The first heavy-hole miniband of a Ge/SiGe superlattice with three layers in 5 nm

At zero in-plane momentum, a heavy hole's envelope u(z) has H = −(d/dz) p (d/dz) + V, with p = (38.1/m) meV nm² for a relative mass m. These model layers repeat without end:

layer | material | d (nm) | V (meV) | m
1 | Si0.3Ge0.7 | 0.8 | 210 | 0.22
2 | Ge | 3 | 0 | 0.2
3 | Si0.15Ge0.85 | 1.2 | 100 | 0.21

Enclose miniband 1 for all Bloch vectors, in meV.

All bounds are rounded outwards (lower ones down, upper ones up). Widths, gaps and percentages come from the printed bounds.

A free (Neumann) cut lets u jump, so it can only lower the levels. A hard (Dirichlet) one forces u = 0, and can only raise them. Neither leaves any dependence on the Bloch vector. Cutting all three interfaces leaves boxes with levels V + p(jπ/d)², from j = 0 if free and j = 1 if hard. Here p ≈ 173.2, 191, 181.4 and pπ²/d² ≈ 2671, 209, 1243. Rounded outwards, the free levels start 0, 100 and the hard ones 209, 836.

Each level is certified by a count. A layer's solution with end values u and w gives ⟨H − E⟩ = a(u² + w²) − 2buw, where q = √(|E − V|/p), a = pq cot qd and b = pq/sin qd (hyperbolic if E < V). Adding these forms gives an exact Schur complement, a cyclic matrix in which neighbouring interfaces couple by −b (the last by +b if u is antiperiodic). So the levels below E number Σ ⌊qd/π⌋, over layers with E > V, plus that matrix's negative pivots (Wittrick–Williams).

By Floquet theory the bottom of miniband 1 is the first periodic level. At E = 45, with p and q unrounded in the later columns:

layer | E − V | q | qd | a | b
1 | −165 | 0.9761 | 0.781 | 258.79 | 195.95
2 | 45 | 0.4860 | 1.458 | 10.48 | 93.18
3 | −55 | 0.5506 | 0.661 | 172.58 | 140.73

From the interface before layer 1, the diagonal is 431.37, 269.27, 183.06 and the corner entry −140.73. These rounded entries have pivots 431, 180, 0.22, of the same signs as the exact ones, so the count is 0 + 0 = 0 and the bottom is above 45.

The top of miniband 1 is the first antiperiodic level. At E = 84.2:

layer | E − V | q | qd | a | b
1 | −125.8 | 0.8523 | 0.682 | 249.03 | 200.57
2 | 84.2 | 0.6648 | 1.994 | −57.12 | 138.93
3 | −15.8 | 0.2951 | 0.354 | 157.46 | 148.08

From the interface before layer 1, the diagonal is 406.49, 191.91, 100.34 and the corner entry 148.08. These rounded entries have pivots 406, 92.9, −0.28, of the same signs as the exact ones, so the count is 0 + 1 = 1 and the top is below 84.2.

Bisecting on the same count gives the levels for each choice of cut:

cut at | bottom ≥ | top ≤ | excess over the last row's width | time
every interface | 0 | 209 | 434% | –
middle of layer 1 only | 42.1 | 87.8 | 17% | 32 ms on average
middle of layer 2 only | 44 | 168 | 217% | –
middle of layer 3 only | 39.5 | 91.7 | 33% | –
no cut | 45.04 | 84.16 | – | 37 ms

The free cut in layer 1 loses about 2.9 at the bottom. Adding γu² just after it and subtracting γu² just before it changes nothing in the uncut crystal, but makes the bound 44.27 at γ = 21, 45.04 at γ = 43 and 41.28 at γ = 85 meV nm. These γ are chosen from the uncut crystal's edge state, as about half, once and twice its p(du/dz)/u ≈ 42.7 there.

With no cut, the bottom is also at most 45.05 and the top at least 84.15, so the width lies in [39.10, 39.12]. Miniband 2 starts in [169.62, 169.63], so the gap above lies in [85.46, 85.48].